A rational local energy for an oscillator with a non-polynomial term in two dimensions

(a) A particle in two dimensions has H = −∇² + V with V = 4r² − 16/(1 + r²) (ħ²/2m = 1). E₀ is its lowest energy. Bound E₀ by Barta's inequality, with a polynomial factor in the positive function, and by a trial state.
(b) E₀ is its lowest energy with angular momentum ℓ = 1. The rest is as in (a).
(c) E₀ is its lowest energy with angular momentum ℓ = 2. The rest is as in (a).

Bounds are rounded outwards (lower ones down, upper ones up). Gaps and percentages come from the rounded numbers as printed.

(a) The ground state has no node, so work among radial states. Here ∇²ψ = ψ″ + ψ′/r, with weight r. Put y = 1/(1 + r²) ∈ (0, 1], so that y′ = −2ry², r² = 1/y − 1 and V = 4/y − 4 − 16y.

If ψ > 0 and U = Hψ/ψ, the energy of any gψ is ∫ψ²(g′² + Ug²) with the same weight, so E₀ ≥ inf U.

Take ψ = φ = y². Then
  ψ′/φ = −4ry
  ∇²ψ/φ = 16y − 24y²
  U = 4/y − 4 − 32y + 24y²
  y(U + 37/4) = 4 + 21y/4 − 32y² + 24y³ = (y − 4/5)²(1879/320 + 24y) + (169/320)(y − 44/65)² ≥ 0
so E₀ ≥ −37/4 = −9.25.

Take ψ = (1 − y/2)φ with φ = y^(17/6). Then
  ψ′/φ = r(23y²/6 − 17y/3)
  ∇²ψ/φ = 289y/9 − 437y²/6 + 667y³/18
  U = (4/y − 6 − 415y/9 + 485y²/6 − 667y³/18)/(1 − y/2)
  y(2 − y)(U + 35/4) = 8 + 11y/2 − 3635y²/36 + 485y³/3 − 667y⁴/9 = (y − 7/10)²[(1 − y)(81/5 + 667y/9) + 9757/78975] + (7442/78975)(y − 38/305)² ≥ 0
so E₀ ≥ −35/4 = −8.75.

Upper bound, from the last function. Averaging over the normalized φ², ⟨yⁿ⁺¹⟩/⟨yⁿ⟩ = (3n + 14)/(3n + 17), so ⟨1/y⟩ = 14/11, ⟨y⟩ = 14/17, ⟨y²⟩ = 7/10, ⟨y³⟩ = 14/23 and ⟨y⁴⟩ = 7/13. Then
  norm = ⟨1 − y + y²/4⟩ = 1 − 14/17 + 7/40 = 239/680
  kinetic = ⟨289y/9 − 680y²/9 + 2093y³/36 − 529y⁴/36⟩ = 238/9 − 476/9 + 637/18 − 3703/468 = 161/156
  potential = ⟨4/y − 8 − 11y + 15y² − 4y³⟩ = 56/11 − 8 − 154/17 + 21/2 − 56/23 = −33571/8602
and E₀ ≤ (161/156 − 33571/8602)/(239/680) < −8.16.

So −8.75 ≤ E₀ ≤ −8.16, a gap of 7.7% of the zero-point energy (7.70). Numerically (uncertified) E₀ ≈ −8.302. On the same scale the lower bounds −9.25 and −8.75 miss it by 12% and 5.8%, and the upper by 1.8%.

(b) Writing ψ = re^(iθ)f(r) makes f a radial function in 4 dimensions, with ∇²f = f″ + 3f′/r and weight r³.

If f > 0 and U = Hf/f, the energy of any gf is ∫f²(g′² + Ug²) with the same weight, so E₀ ≥ inf U.

Take f = φ = y². Then
  f′/φ = −4ry
  ∇²f/φ = 8y − 24y²
  U = 4/y − 4 − 24y + 24y²
  y(U + 17/5) = 4 − 3y/5 − 24y² + 24y³ = 24y(y − 2/3)² + 8(y − 169/240)² + 239/7200 ≥ 0
so E₀ ≥ −17/5 = −3.4.

Take f = (1 − y/2)φ with φ = y^(11/4). Then
  f′/φ = r(15y²/4 − 11y/2)
  ∇²f/φ = 77y/4 − 495y²/8 + 285y³/8
  U = (4/y − 6 − 133y/4 + 559y²/8 − 285y³/8)/(1 − y/2)
  y(2 − y)(U + 21/8) = 8 − 27y/4 − 553y²/8 + 559y³/4 − 285y⁴/4 = (y − 3/5)²[(1 − y)(17 + 285y/4) + 257/85] + (1089/680)(y − 116/165)² ≥ 0
so E₀ ≥ −21/8 > −2.63.

Upper bound, from the last function. Averaging over the normalized φ², ⟨yⁿ⁺¹⟩/⟨yⁿ⟩ = (2n + 7)/(2n + 11), so ⟨1/y⟩ = 9/5, ⟨y⟩ = 7/11, ⟨y²⟩ = 63/143, ⟨y³⟩ = 21/65 and ⟨y⁴⟩ = 21/85. Then
  norm = ⟨1 − y + y²/4⟩ = 1 − 7/11 + 63/572 = 271/572
  kinetic = ⟨121y/4 − 143y²/2 + 885y³/16 − 225y⁴/16⟩ = 77/4 − 63/2 + 3717/208 − 945/272 = 1897/884
  potential = ⟨4/y − 8 − 11y + 15y² − 4y³⟩ = 36/5 − 8 − 7 + 945/143 − 84/65 = −1776/715
and E₀ ≤ (1897/884 − 1776/715)/(271/572) < −0.71.

So −2.63 ≤ E₀ ≤ −0.71, a gap of 13% of the height above the bottom of the well (14.4). Numerically (uncertified) E₀ ≈ −1.622. On the same scale the lower bounds −3.40 and −2.63 miss it by 12% and 7.0%, and the upper by 6.3%.

(c) Writing ψ = r²e^(2iθ)f(r) makes f a radial function in 6 dimensions, with ∇²f = f″ + 5f′/r and weight r⁵.

Take f = φ = y³. Then
  f′/φ = −6ry
  ∇²f/φ = 12y − 48y²
  U = 4/y − 4 − 28y + 48y²
  y(U − 15/8) = 4 − 47y/8 − 28y² + 48y³ = 48y(y − 1/2)² + 20(y − 143/320)² + 31/5120 ≥ 0
so E₀ ≥ 15/8 > 1.8.

Take f = (1 − y/2)φ with φ = y³. Then
  f′/φ = r(4y² − 6y)
  ∇²f/φ = 12y − 64y² + 40y³
  U = (4/y − 6 − 26y + 72y² − 40y³)/(1 − y/2)
  y(2 − y)(U − 21/8) = 8 − 69y/4 − 395y²/8 + 144y³ − 80y⁴ = (y − 1/2)²[(1 − y)(16 + 80y) + 7/2] + (121/8)(y − 5/11)² ≥ 0
so E₀ ≥ 21/8 > 2.6.

Upper bound, from the last function. Averaging over the normalized φ², ⟨yⁿ⁺¹⟩/⟨yⁿ⟩ = (n + 3)/(n + 6), so ⟨1/y⟩ = 5/2, ⟨y⟩ = 1/2, ⟨y²⟩ = 2/7, ⟨y³⟩ = 5/28 and ⟨y⁴⟩ = 5/42. Then
  norm = ⟨1 − y + y²/4⟩ = 1 − 1/2 + 1/14 = 4/7
  kinetic = ⟨36y − 84y² + 64y³ − 16y⁴⟩ = 18 − 24 + 80/7 − 40/21 = 74/21
  potential = ⟨4/y − 8 − 11y + 15y² − 4y³⟩ = 10 − 8 − 11/2 + 30/7 − 5/7 = 1/14
and E₀ ≤ (74/21 + 1/14)/(4/7) = 151/24 < 6.3.

So 2.6 ≤ E₀ ≤ 6.3, a gap of 18% of the height above the bottom of the well (20.3). Numerically (uncertified) E₀ ≈ 4.29. On the same scale the lower bounds 1.8 and 2.6 miss it by 12% and 8.3%, and the upper by 9.9%.